Bazley's bounds for two particles on a sphere, with softened dipolar repulsion

Two spin-½ fermions on the surface of a sphere in ℝ³ have H = −½(∇₁² + ∇₂²) + V, with V = 3/(1 + r³) along the chord r, for unit radius. E is the lowest level of symmetry ³D°, whose states are functions of r times (x₁y₂ − x₂y₁)(z₁ + z₂) + (x₁z₂ − x₂z₁)(y₁ + y₂).

Bounds are rounded outwards (lower ones down, upper ones up). Gaps come from the printed numbers.

Write the state as f(r) times the free state with orbital momenta 1 and 2. On f, H = 4 + K + V, and means ⟨…⟩ have the weight r³(4 − r²)² on [0, 2]. Here Krᵏ = ¼k(k + 8) rᵏ − k(k + 2) rᵏ⁻², so Kr² = −8 + 5r² and Kr⁴ = −24r² + 12r⁴. ⟨Krᵏ⟩ = 0 and ⟨r⟩ = 128/105 give ⟨r²⟩ = 8/5, ⟨r³⟩ = 512/231, ⟨r⁴⟩ = 16/5, ⟨r⁵⟩ = 2048/429, ⟨r⁶⟩ = 256/35, ⟨r⁷⟩ = 8192/715, ⟨r⁸⟩ = 128/7, ⟨r⁹⟩ = 32768/1105 and ⟨r¹¹⟩ = 131072/1615.

K has eigenfunctions f₀ = 1, f₁ = 1 − (5/8)r² and f₂ = 1 − (3/2)r² + (7/16)r⁴, at 0, 5 and 12, and ⟨f₁²⟩ = ⟨1 − (5/4)r² + (25/64)r⁴⟩ = 1 − 2 + 5/4 = 1/4 and ⟨f₂²⟩ = ⟨1 − 3r² + (25/8)r⁴ − (21/16)r⁶ + (49/256)r⁸⟩ = 1 − 24/5 + 10 − 48/5 + 7/2 = 1/10. If P projects on the first n, Schwarz's inequality gives Bazley's V ≥ P(PV⁻¹P)⁻¹P. K plus this smaller operator is an n × n matrix with all other levels untouched, so its levels are lower bounds. V⁻¹ = (1 + r³)/3 needs
⟨f₀|1 + r³|f₀⟩ = ⟨1 + r³⟩ = 1 + 512/231 = 743/231
⟨f₀|1 + r³|f₁⟩ = ⟨1 − (5/8)r² + r³ − (5/8)r⁵⟩ = 1 − 1 + 512/231 − 1280/429 = −768/1001
⟨f₁|1 + r³|f₁⟩ = ⟨1 − (5/4)r² + r³ + (25/64)r⁴ − (5/4)r⁵ + (25/64)r⁷⟩ = 11707/12012
⟨f₀|1 + r³|f₂⟩ = ⟨1 − (3/2)r² + r³ + (7/16)r⁴ − (3/2)r⁵ + (7/16)r⁷⟩ = 1024/15015
⟨f₁|1 + r³|f₂⟩ = ⟨1 − (17/8)r² + r³ + (11/8)r⁴ − (17/8)r⁵ − (35/128)r⁶ + (11/8)r⁷ − (35/128)r⁹⟩ = −24064/85085
⟨f₂|1 + r³|f₂⟩ = ⟨1 − 3r² + r³ + (25/8)r⁴ − 3r⁵ − (21/16)r⁶ + (25/8)r⁷ + (49/256)r⁸ − (21/16)r⁹ + (49/256)r¹¹⟩ = 3996913/9699690.
Normalized, V⁻¹ ≈ [[1.072, −0.5115, 0.07189], [−0.5115, 1.299, −0.5962], [0.07189, −0.5962, 1.374]], which is inverted before rounding.
n = 1 gives the level 3/(743/231) ≈ 0.933 < 5, so E − 4 ≥ 0.932.
For n = 2, inverting and adding K gives [[1.1483, 0.4520], [0.4520, 5.9475]], with lowest eigenvalue 3.5479 − √(2.3996² + 0.4520²) ≈ 1.106 < 12, so E − 4 ≥ 1.106.
For n = 3, inverting and adding K gives [[1.181, 0.545, 0.175], [0.545, 6.212, 0.498], [0.175, 0.498, 12.935]], with lowest eigenvalue 1.121 < 21, so E − 4 ≥ 1.121.

Rayleigh–Ritz in the same functions gives upper bounds. Here are the bounds on E − 4, with gaps relative to V's shift of this level, about 1.12.
n | lower | upper | gap
1 | 0.932 | 1.184 | 23%
2 | 1.106 | 1.124 | 1.6%
4 | 1.122066 | 1.122123 | 0.0051%
8 | 1.1221183 | 1.1221195 | 0.00011%
16 | 1.12211946254 | 1.12211946280 | 2.3×10⁻⁸%
Altogether 5.12211946254 ≤ E ≤ 5.12211946280.